Sharing the field among bonds: the XYZ model in a field on a graph of six sites and seven bonds

Each site has a spin ½ with Pauli matrices X, Y, Z, and a string is a product of these. Enclose the lowest eigenvalue E₀ of
  (a) H = −3X₁X₂ − Y₁Y₂ − 2X₁X₃ − Y₁Y₃ − 2X₂X₄ − Y₂Y₄ + Z₂Z₄ − 3X₃X₄ − Y₃Y₄ + Z₃Z₄ − 3X₃X₅ − Y₃Y₅ − 2X₄X₅ − 2Y₄Y₅ − Z₄Z₅ − 5X₄X₆ − Y₄Y₆ − Z₄Z₆ − Z₁ − Z₂ − 6Z₃ − 6Z₄ − Z₅ − 8Z₆
  (b) H = −3X₁X₂ − Y₁Y₂ − Z₁Z₂ − 4X₁X₃ − 2Y₁Y₃ − Z₁Z₃ − 3X₂X₄ − 2Y₂Y₄ − 3X₃X₄ − 2Y₃Y₄ + 2Z₃Z₄ − 5X₃X₅ − Y₃Y₅ − 4X₄X₅ − 2Y₄Y₅ − 4X₄X₆ − Y₄Y₆ − Z₄Z₆ − 8Z₁ − 8Z₂ − 2Z₃ − 8Z₄ − 8Z₅ − 6Z₆

Bounds are rounded outwards (lower ones down, upper ones up). Percentages come from the rounded numbers as printed.

(a) Giving each term its own lowest eigenvalue, E₀ ≥ −55. On one bond, ZZ = q = ±1 is conserved, so YY = −qXX and the second Z is q times the first. That leaves two anticommuting strings, so xXX + yYY + zZZ with fields −b and −b′ has the lowest level qz − √((x − qy)² + (b + qb′)²), listed below for q = 1 and then −1. Each site's field may be divided among its bonds so as to raise the total. Split H into the left sides of
  −3X₁X₂ − Y₁Y₂ + (1/2)Z₂ ≥ min(−√(2² + (1/2)²), −√(4² + (1/2)²)) = −√65/2
  −2X₁X₃ − Y₁Y₃ − Z₁ − 2Z₃ ≥ min(−√(1² + 3²), −√(3² + 1²)) = −√10
  −2X₂X₄ − Y₂Y₄ + Z₂Z₄ − (3/2)Z₂ − 2Z₄ ≥ min(1 − √(1² + (7/2)²), −1 − √(3² + (1/2)²)) = −1 − √37/2
  −3X₃X₄ − Y₃Y₄ + Z₃Z₄ − (5/2)Z₃ − 3Z₄ ≥ min(1 − √(2² + (11/2)²), −1 − √(4² + (1/2)²)) = −1 − √65/2
  −3X₃X₅ − Y₃Y₅ − (3/2)Z₃ − (1/2)Z₅ ≥ min(−√(2² + 2²), −√(4² + 1²)) = −√17
  −2X₄X₅ − 2Y₄Y₅ − Z₄Z₅ − (3/2)Z₄ − (1/2)Z₅ ≥ min(−1 − √(0² + 2²), 1 − √(4² + 1²)) = 1 − √17
  −5X₄X₆ − Y₄Y₆ − Z₄Z₆ + (1/2)Z₄ − 8Z₆ ≥ min(−1 − √(4² + (15/2)²), 1 − √(6² + (17/2)²)) = −19/2
So E₀ ≥ −21/2 − √10 − 2√17 − √37/2 − √65 ≥ −33.0122.

For an upper bound, take these blocks side by side (unnormalized, with Z = 1 on ↑):
  4|↑↑⟩ − 5|↑↓⟩ − 4|↓↑⟩ + 3|↓↓⟩ on sites 1 and 2, with ⟨X₁⟩ = −31/33, ⟨Y₁⟩ = ⟨Y₂⟩ = 0, ⟨Z₁⟩ = ⟨Y₁Y₂⟩ = 8/33, ⟨X₂⟩ = −32/33, ⟨Z₂⟩ = −1/33, ⟨X₁X₂⟩ = 32/33
  6|↑↑⟩ − 4|↑↓⟩ − 3|↓↑⟩ + 2|↓↓⟩ on sites 3 and 5, with ⟨X₃⟩ = −4/5, ⟨Y₃⟩ = ⟨Y₅⟩ = ⟨Y₃Y₅⟩ = 0, ⟨Z₃⟩ = 3/5, ⟨X₅⟩ = −12/13, ⟨Z₅⟩ = 5/13, ⟨X₃X₅⟩ = 48/65
  5|↑↑⟩ − |↑↓⟩ − 2|↓↑⟩ + |↓↓⟩ on sites 4 and 6, with ⟨X₄⟩ = −22/31, ⟨Y₄⟩ = 0, ⟨Z₄⟩ = ⟨Z₄Z₆⟩ = 21/31, ⟨Z₆⟩ = 27/31, ⟨X₄X₆⟩ = 14/31, ⟨Y₄Y₆⟩ = −6/31
A term's mean is the product of its parts' means in the blocks. This gives ⟨H⟩ = −3·(32/33) − 8/33 − 2·(−31/33)·(−4/5) − 2·(−32/33)·(−22/31) + (−1/33)·(21/31) − 3·(−4/5)·(−22/31) + (3/5)·(21/31) − 3·(48/65) − 2·(−22/31)·(−12/13) − (21/31)·(5/13) − 5·(14/31) + 6/31 − 21/31 − 8/33 + 1/33 − 6·(3/5) − 6·(21/31) − 5/13 − 8·(27/31) ≤ −29.1052.

Hence −33.0122 ≤ E₀ ≤ −29.1052, a gap of 13% of the trial energy's depth below the spectrum's mean (at 0). Numerically (uncertified) E₀ ≈ −29.4726, so the lower bound has 91% of the slack.

(b) Term by term, E₀ ≥ −82. Split H into the left sides of
  −3X₁X₂ − Y₁Y₂ − Z₁Z₂ + (1/2)Z₁ − 4Z₂ ≥ min(−1 − √(2² + (7/2)²), 1 − √(4² + (9/2)²)) = −1 − √65/2
  −4X₁X₃ − 2Y₁Y₃ − Z₁Z₃ − (17/2)Z₁ + (1/2)Z₃ ≥ min(−1 − √(2² + 8²), 1 − √(6² + 9²)) = 1 − 3√13
  −3X₂X₄ − 2Y₂Y₄ − 4Z₂ − (3/2)Z₄ ≥ min(−√(1² + (11/2)²), −√(5² + (5/2)²)) = −5√5/2
  −3X₃X₄ − 2Y₃Y₄ + 2Z₃Z₄ − 2Z₃ − 4Z₄ ≥ min(2 − √(1² + 6²), −2 − √(5² + 2²)) = −2 − √29
  −5X₃X₅ − Y₃Y₅ − (1/2)Z₃ − 5Z₅ ≥ min(−√(4² + (11/2)²), −√(6² + (9/2)²)) = −15/2
  −4X₄X₅ − 2Y₄Y₅ − 3Z₄ − 3Z₅ ≥ min(−√(2² + 6²), −√(6² + 0²)) = −2√10
  −4X₄X₆ − Y₄Y₆ − Z₄Z₆ + (1/2)Z₄ − 6Z₆ ≥ min(−1 − √(3² + (11/2)²), 1 − √(5² + (13/2)²)) = −1 − √157/2
So E₀ ≥ −48.9127.

For an upper bound, take these blocks side by side:
  7|↑↑⟩ − |↑↓⟩ − 2|↓↑⟩ + |↓↓⟩ on sites 1 and 2, with ⟨X₁⟩ = −6/11, ⟨Y₁⟩ = ⟨Y₂⟩ = 0, ⟨Z₁⟩ = ⟨Z₁Z₂⟩ = 9/11, ⟨X₂⟩ = −18/55, ⟨Z₂⟩ = 51/55, ⟨X₁X₂⟩ = 18/55, ⟨Y₁Y₂⟩ = −2/11
  6|↑↑↑⟩ − 3|↑↑↓⟩ − 4|↑↓↑⟩ + |↑↓↓⟩ − 7|↓↑↑⟩ + 2|↓↑↓⟩ + 2|↓↓↑⟩ − |↓↓↓⟩ on sites 3, 4 and 5, with ⟨X₃⟩ = −19/20, ⟨Y₃⟩ = ⟨Y₄⟩ = 0, ⟨Z₃⟩ = 1/30, ⟨X₄⟩ = −43/60, ⟨Z₄⟩ = 19/30, ⟨Z₅⟩ = ⟨X₃X₄⟩ = 3/4, ⟨X₃X₅⟩ = 13/20, ⟨Y₃Y₄⟩ = 1/4, ⟨Y₃Y₅⟩ = 7/60, ⟨Z₃Z₄⟩ = −1/6, ⟨X₄X₅⟩ = 29/60, ⟨Y₄Y₅⟩ = 1/20
  4|↑⟩ − |↓⟩ on site 6, with ⟨X₆⟩ = −8/17, ⟨Y₆⟩ = 0, ⟨Z₆⟩ = 15/17
This gives ⟨H⟩ = −3·(18/55) + 2/11 − 9/11 − 4·(−6/11)·(−19/20) − (9/11)·(1/30) − 3·(−18/55)·(−43/60) − 3·(3/4) − 2·(1/4) + 2·(−1/6) − 5·(13/20) − 7/60 − 4·(29/60) − 2·(1/20) − 4·(−43/60)·(−8/17) − (19/30)·(15/17) − 8·(9/11) − 8·(51/55) − 2·(1/30) − 8·(19/30) − 8·(3/4) − 6·(15/17) ≤ −45.2040.

Hence −48.9127 ≤ E₀ ≤ −45.2040, a gap of 8.2% of the trial energy's depth below the spectrum's mean (at 0). Numerically E₀ ≈ −46.6905, so the lower bound has 60% of the slack.